A two-dimensional exciton near a dielectric interface

At the distance d = 0.5 begins a medium with 1/3 times the permittivity, so v = 1/r + 0.5/√(r² + 1). In excitonic units the relative motion in the continuum plane has H = −½∇² + V, with V = −v. Enclose E, the second level with angular momentum m = 0.

Bounds are rounded outwards (lower ones down, upper ones up), and coefficients so as to lower each tangent and raise the parabola. Gaps and percentages come from the printed numbers.

Near 0, v ≈ 1/r + 0.5, and far out v ≈ 1.5/r − 0.25/r³. Since V ≥ −1.5/r, the Coulomb level with one node, n = 3/2, gives E ≥ −1.5²/(2·1.5²) = −1/2. V is convex in 1/r, so it lies above its tangent at r = 1.7, −0.0652 − 1.321/r. Hence E ≥ −0.0652 − 1.321²/(2·1.5²) ≥ −0.453. V is concave in r², so it lies below the parabola −0.3721 + 0.003426r² that touches at r = 6. Its frequency is ω = √0.006852, so E ≤ −0.3721 + 3ω ≤ −0.1237.

Some values, each from the unrounded v:
r | r·v | V | tangent | parabola
0.09 | 1.04 | −11.6 | −14.7 | −0.372
0.3 | 1.14 | −3.81 | −4.47 | −0.372
0.7 | 1.29 | −1.84 | −1.95 | −0.370
1 | 1.35 | −1.35 | −1.39 | −0.369
2 | 1.45 | −0.724 | −0.726 | −0.358
3 | 1.47 | −0.491 | −0.506 | −0.341
4 | 1.49 | −0.371 | −0.395 | −0.317
7 | 1.49 | −0.214 | −0.254 | −0.204
10 | 1.50 | −0.150 | −0.197 | −0.0295

Temple's E ≥ ⟨H⟩ − variance/(ρ − ⟨H⟩) needs a floor ρ under all but two levels of m = 0. The tangent at r = 4.3, with n = 5/2, gives −0.0059 − 1.463²/(2·2.5²) ≥ −0.1772. That is used as ρ.

Lehmann's and Ritz's bounds from (1 + (α − 2)r)exp(−αr), with a geometric sequence of α chosen afresh in each row. The moments (uncertified) are Ritz's, and the variance is that of the mixture with the highest Temple bound. Gaps are relative to the binding at the best upper bound.
functions | first α | ratio | ⟨r⟩ | ⟨v⟩ | variance | lower | upper | gap/binding | seconds, given the α
2 | 0.88 | 1.5 | 2.88 | 0.749 | 2.4e-5 | −0.39636 | −0.39625 | 2.8e-4 | 0.02
3 | 0.28 | 3 | 2.90 | 0.744 | 1.6e-5 | −0.396293 | −0.396221 | 1.8e-4 | 0.03
4 | 0.6 | 1.5 | 2.88 | 0.751 | 1.9e-5 | −0.396336 | −0.396254 | 2.1e-4 | 0.04
6 | 0.7 | 1.3 | 2.88 | 0.750 | 1.1e-7 | −0.39625934 | −0.39625890 | 1.1e-6 | 0.05
9 | 0.9 | 1.2 | 2.88 | 0.750 | 9.9e-9 | −0.396258952 | −0.396258934 | 4.5e-8 | 0.08

So −0.396258952 ≤ E ≤ −0.396258934. Half of the variance comes from r < 0.52 with two functions, and from r < 8.2 with 9. Relative to the binding energy, the earlier lower bounds fall short of the best upper one by 26% (Coulomb) and 14% (tangent).

Varying d:
d | tangent | parabola | lower | upper
0.175 | −0.4923 | −0.1247 | −0.43227 | −0.43226
0.35 | −0.4723 | −0.1244 | −0.41006 | −0.41005
0.5 | −0.453 | −0.1237 | −0.39626 | −0.39625
0.7 | −0.4278 | −0.1227 | −0.38076 | −0.38075
1.4 | −0.3648 | −0.1178 | −0.34087 | −0.34086